Building the Kantorovich potential of four electrons on 11 sites of a diamond lattice

A finite lattice model has four electrons, at most one per site. With coordinates in units of 1/√3, the sites are A (3,0,0), B (2,1,1), C (3,2,2), D (4,1,3), E (2,3,3), F (3,0,4), G (1,2,4), H (2,1,5), J (0,3,5), K (1,0,6), L (3,2,6). The softened Coulomb pair energy 200/√(r² + 1) is rounded to w = 141, 104, 93, 79, 74, 67, 63, 53, 51 at squared distances r² = 1, 8/3, 11/3, 16/3, 19/3, 8, 9, 40/3, 43/3. The mean occupations are ρ = A 0.2, B 0.2, C 0.4, D 0.2, E 0.4, F 0.4, G 0.8, H 0.4, J 0.4, K 0.4, L 0.2. A plan is a mixture of configurations (lists of occupied sites) with these means, and V is the least mean repulsion of any plan. No quantum state with these occupations has less.

The pair energies are
    B   C   D   E   F   G   H   J   K   L
A 141 104  93  74  79  67  63  51  53  53
B     141 104 104  93  93  79  67  63  63
C         141 141 104 104  93  74  67  79
D             104 141  93 104  67  74  93
E                  93 141 104 104  74  93
F                     104 141  74 104 104
G                         141 141 104 104
H                             104 141 141
J                                  93  93
K                                     104

Given any potential u on the sites, call a configuration's repulsion minus its sum of u its net energy. If c is the lowest of the 330 net energies, averaging gives V ≥ c + Σ u_i ρ_i. Start from u = 0. The lowest configuration is ADJK, so V ≥ c = 93 + 51 + 53 + 67 + 74 + 93 = 431.

If every lowest configuration has at most k electrons in a set S, but ρ(S) > k, raising u on S by δ gains δ(ρ(S) − k), until a fuller configuration ties. Each step scans many sets for an S with a large gain. It lists the configurations that are lowest, then one that ties with them soonest and its present net energy. A site written twice counts double, and is raised by 2δ.
1. S = BCDEFGH has ρ = 2.8 but gets 1 from ADJK. BDJK has 2 there, at 468, so δ = 37. Now u = (0, 37, 37, 37, 37, 37, 37, 37, 0, 0, 0), c = 394, V ≥ 497.6.
2. S = CDEFGHJKL has ρ = 3.6 but gets 3 from ADJK, BDJK. CDJK has 4 there, at 516 − 37 − 37 = 442, so δ = 48. Now u = (0, 37, 85, 85, 85, 85, 85, 85, 48, 48, 48), c = 250, V ≥ 526.4.
3. S = BCEGH has ρ = 2.2 but gets at most 1 from ADJK, BDJK, CDJK, CFJK, DEJK. BDEK has 2 there, at 523 − 37 − 85 − 85 − 48 = 268, so δ = 18. Now u = (0, 55, 103, 85, 103, 85, 103, 103, 48, 48, 48), c = 232, V ≥ 548.
4. S = EGHL has ρ = 1.8 but gets at most 1 from BDEK, BDJK, CDJK, CFJK, DEJK. AEHJ has 2 there, at 500 − 103 − 103 − 48 = 246, so δ = 14. Now u = (0, 55, 103, 85, 117, 85, 117, 117, 48, 48, 62), c = 218, V ≥ 559.2.
5. S = FGH has ρ = 1.6 but gets at most 1 from AEHJ, BDEK, DEJK. CFGL has 2 there, at 599 − 103 − 85 − 117 − 62 = 232, so δ = 14. Now u = (0, 55, 103, 85, 117, 99, 131, 131, 48, 48, 62), c = 204, V ≥ 567.6.
6. S = GJ has ρ = 1.2 but gets 1 from AEHJ, CFGL. CFGJ has 2 there, at 601 − 103 − 99 − 131 − 48 = 220, so δ = 16. Now u = (0, 55, 103, 85, 117, 99, 147, 131, 64, 48, 62), c = 188, V ≥ 570.8.
7. S = GHJKL has ρ = 2.2 but gets 2 from AEHJ, CFGJ, CFGL. CGKL has 3 there, at 562 − 103 − 147 − 48 − 62 = 202, so δ = 14. Now u = (0, 55, 103, 85, 117, 99, 161, 145, 78, 62, 76), c = 160, V ≥ 573.6.
8. S = BEG has ρ = 1.4 but gets 1 from AEHJ, CFGJ, CFGL, CGKL. DEGK has 2 there, at 590 − 85 − 117 − 161 − 62 = 165, so δ = 5. Now u = (0, 60, 103, 85, 122, 99, 166, 145, 78, 62, 76), c = 155, V ≥ 575.6.
9. S = BFHK has ρ = 1.4 but gets 1 from AEHJ, CFGJ, CFGL, CGKL, DEGK. BDHJ has 2 there, at 525 − 60 − 85 − 145 − 78 = 157, so δ = 2. Now u = (0, 62, 103, 85, 122, 101, 166, 147, 78, 64, 76), c = 153, V ≥ 576.4.
10. S = GH has ρ = 1.2 but gets 1 from AEHJ, BDHJ, BEHJ, CFGJ, CFGK, CFGL, CGKL, DEGK. BDGH has 2 there, at 614 − 62 − 85 − 166 − 147 = 154, so δ = 1. Now u = (0, 62, 103, 85, 122, 101, 167, 148, 78, 64, 76), c = 152, V ≥ 576.6.
11. S = ABDEFFGGHHJJKKLL has ρ = 6.2 but gets 6 from AEHJ, BDGH, BDHJ, BEHJ, CFGJ, CFGK, CFGL, CGKL, DEGK. BFGL has 7 there, at 561 − 62 − 101 − 167 − 76 = 155, so δ = 3. Now u = (3, 65, 103, 88, 125, 107, 173, 154, 84, 70, 82), c = 134, V ≥ 577.2.
12. S = EFGGHHJKL has ρ = 4.2 but gets at most 4 from AEHJ, BDGH, BDHJ, BEHJ, BFGL, CFGJ, CFGK, CFGL, CGKL, DEGK. AEGH has 5 there, at 590 − 3 − 125 − 173 − 154 = 135, so δ = 1. Now u = (3, 65, 103, 88, 126, 108, 175, 156, 85, 71, 83), c = 130, V ≥ 577.4.

No set is short now, yet the lowest configurations still can't be mixed into ρ. Maximizing over all potentials at once, a linear program, gives u = (−7, 55, 87, 80, 118, 108, 181, 164, 91, 77, 83), c = 134 and V ≥ 579. Its lowest configurations do yield a plan, which attains that bound:
probability | configuration | repulsion | sum of u
0.2 | AEHJ | 74 + 63 + 51 + 104 + 104 + 104 = 500 | 366
0.2 | BFGL | 93 + 93 + 63 + 104 + 104 + 104 = 561 | 427
0.2 | CFGK | 104 + 104 + 67 + 104 + 104 + 104 = 587 | 453
0.2 | CGHJ | 104 + 93 + 74 + 141 + 141 + 104 = 657 | 523
0.2 | DEGK | 104 + 93 + 74 + 141 + 74 + 104 = 590 | 456
Hence V = 0.2·500 + 0.2·561 + 0.2·587 + 0.2·657 + 0.2·590 = 579, which is 154.24 below the mean field, Σ_{i<j} w_ij ρ_i ρ_j = 733.24. Relative to that 154.24, the gap was 96% initially, 20% after step 3, 5.3% after step 6, 1.7% after step 9 and 1.0% after step 12.

Since c doesn't depend on ρ, the same u is a tangent bound for every other density:
charge moved | tangent bound | exact | an optimal plan
0.2 from A to H | 579 + 0.2·171 = 613.2 | 614.4 | 0.2 BGHL + 0.2 CFGK + 0.2 CGHJ + 0.2 DEHJ + 0.2 EFGK
0.2 from F to J | 579 − 0.2·17 = 575.6 | 575.6 | 0.2 AEHJ + 0.2 BGHJ + 0.2 CFGJ + 0.2 CGKL + 0.2 DEGK
0.4 from K to J | 579 + 0.4·14 = 584.6 | 588 | 0.4 CFGJ + 0.2 AEGH + 0.2 BGJL + 0.2 DEHJ
0.6 from G to A | 579 − 0.6·188 = 466.2 | 495.8 | 0.4 AEFK + 0.2 ACGL + 0.2 ACHJ + 0.2 BDHJ